Symmetry sectors of spinless fermions on a graph of five sites and eight bonds

The bonds ⟨ij⟩ are 1–2, 1–3, 2–3, 2–4, 2–5, 3–4, 3–5, 4–5. N fermions have H = Σ [V nᵢnⱼ − t(cᵢ†cⱼ + cⱼ†cᵢ)]. Enclose the lowest eigenvalue E₀, and find its symmetry, for
  (a) N = 2; t = −2 on 2–3 and 1 elsewhere; V = −4
  (b) N = 2; t = 1 on 1–2, 1–3, 2–3, 4–5 and 3 elsewhere; V = 6 on 2–3, 2 on 1–2, 1–3 and −1 elsewhere
  (c) N = 2; t = 3 on 4–5, 2 on 1–2, 1–3, 2–3 and −2 elsewhere; V = −1 on 2–3, 3 on 4–5 and 6 elsewhere
  (d) N = 2; t = −1; V = 3

Bounds are rounded outwards (lower ones down, upper ones up).

(a) Label each site by its occupation, and order the creation operators by site. A symmetry relabels them, and reordering gives a sign. Split the 10 states by their signs under the site swap (2 3)(4 5) and the site swap (2 3). In a sector, the amplitudes of a few configurations fix the rest, and each row below gives Hψ at one of them.

Sector (+ +), on 11000, 10010, 01010: [[−2, −2, 0], [−2, −1, −2], [0, −1, −3]]. Each diagonal entry, less the sizes of the rest of its row, gives the start of a Gershgorin disc: −4, −5, −4. So no level is below −5.

Sector (+ −), on 01010: one level, −5.

Sector (− +), on 10010, 01010, 00011: [[1, −2, 0], [−1, −1, 1], [0, 4, −4]]. Gershgorin's discs start at −1, −3, −8. So no level is below −8.

Sector (− −), on 11000, 01100, 01010: [[−6, 1, 0], [2, −4, −4], [0, −1, −7]]. Its characteristic polynomial is x³ + 17x² + 88x + 130. At x = −8.22 − u, it is −(u³ + 7.66u² + 11.2252u + 0.109…), which has no zero for u ≥ 0, and at x = −8.21 it has the other sign, about 0.0020. So the lowest root lies between −8.22 and −8.21.

So −8.22 ≤ E₀ ≤ −8.21, in sector (− −). Every level of the other sectors is at least 0.21 higher. A bound from the fully symmetric sector alone would have been false.

(b) Split the 10 states by their signs under the site swap (2 3)(4 5) and the site swap (2 3).

Sector (+ +), on 11000, 10010, 01010: [[1, −6, 0], [−6, −1, −2], [0, −1, −3]]. Its polynomial is x³ + 3x² − 39x − 109. At x = −6.43 − u, it is −(u³ + 16.29u² + 46.4547u + 0.0430…), and at x = −6.42 it is about 0.42. So the lowest root lies between −6.43 and −6.42.

Sector (+ −), on 01010: one level, 1.

Sector (− +), on 10010, 01010, 00011: [[1, −2, 0], [−1, −1, 3], [0, 12, −1]]. Its polynomial is x³ + x² − 39x + 33. At x = −7.13 − u, it is −(u³ + 20.39u² + 99.2507u + 0.560…), and at x = −7.12 it is about 0.43. So the lowest root lies between −7.13 and −7.12.

Sector (− −), on 11000, 01100, 01010: [[3, 1, 0], [2, 6, −12], [0, −3, −1]]. Its polynomial is x³ − 8x² − 29x + 124. At x = −4.6 − u, it is −(u³ + 21.8u² + 108.08u + 9.216), and at x = −4.5 it is 1.375. So the lowest root lies between −4.6 and −4.5.

So −7.13 ≤ E₀ ≤ −7.12, in sector (− +). Every level of the other sectors is at least 0.69 higher. A bound from the fully symmetric sector alone would have been false.

(c) Split the 10 states by their signs under the site swap (2 3)(4 5) and the site swap (2 3).

Sector (+ +), on 11000, 10010, 01010: [[4, 4, 0], [4, −3, −4], [0, −2, 1]]. Its polynomial is x³ − 2x² − 35x + 60. At x = −5.81 − u, it is −(u³ + 19.43u² + 89.5083u + 0.285…), and at x = −5.8 it is 0.608. So the lowest root lies between −5.81 and −5.8.

Sector (+ −), on 01010: one level, 11.

Sector (− +), on 10010, 01010, 00011: [[3, −4, 0], [−2, 7, −2], [0, −8, 3]]. Gershgorin's discs start at −1, 3, −5. So no level is below −5.

Sector (− −), on 11000, 01100, 01010: [[8, 2, 0], [4, −1, 8], [0, 2, 5]]. Its polynomial is x³ − 12x² + 3x + 208. At x = −3.6 − u, it is −(u³ + 22.8u² + 128.28u + 4.976), and at x = −3.5 it is 7.625. So the lowest root lies between −3.6 and −3.5.

So −5.81 ≤ E₀ ≤ −5.8, in sector (+ +). Every level of the other sectors is at least 0.80 higher.

(d) Split the 10 states by their signs under the site swap (2 3)(4 5) and the site swap (2 3).

Sector (+ +), on 11000, 10010, 01010: [[4, 2, 0], [2, 1, 2], [0, 1, 5]]. Its polynomial is x³ − 10x² + 23x + 8. At x = −0.4 − u, it is −(u³ + 11.2u² + 31.48u + 2.864), and at x = −0.3 it is 0.173. So the lowest root lies between −0.4 and −0.3.

Sector (+ −), on 01010: one level, 1.

Sector (− +), on 10010, 01010, 00011: [[−1, 2, 0], [1, 3, −1], [0, −4, 3]]. Its polynomial is x³ − 5x² − 3x + 11. At x = −1.55 − u, it is −(u³ + 9.65u² + 19.7075u + 0.0863…), and at x = −1.54 it is about 0.11. So the lowest root lies between −1.55 and −1.54.

Sector (− −), on 11000, 01100, 01010: [[2, −1, 0], [−2, 3, 4], [0, 1, 3]]. Its polynomial is x³ − 8x² + 15x − 4. At x = 0.3 − u, it is −(u³ + 7.1u² + 10.47u + 0.193), and at x = 0.4 it is 0.784. So the lowest root lies between 0.3 and 0.4.

So −1.55 ≤ E₀ ≤ −1.54, in sector (− +). Every level of the other sectors is at least 1.14 higher. A bound from the fully symmetric sector alone would have been false.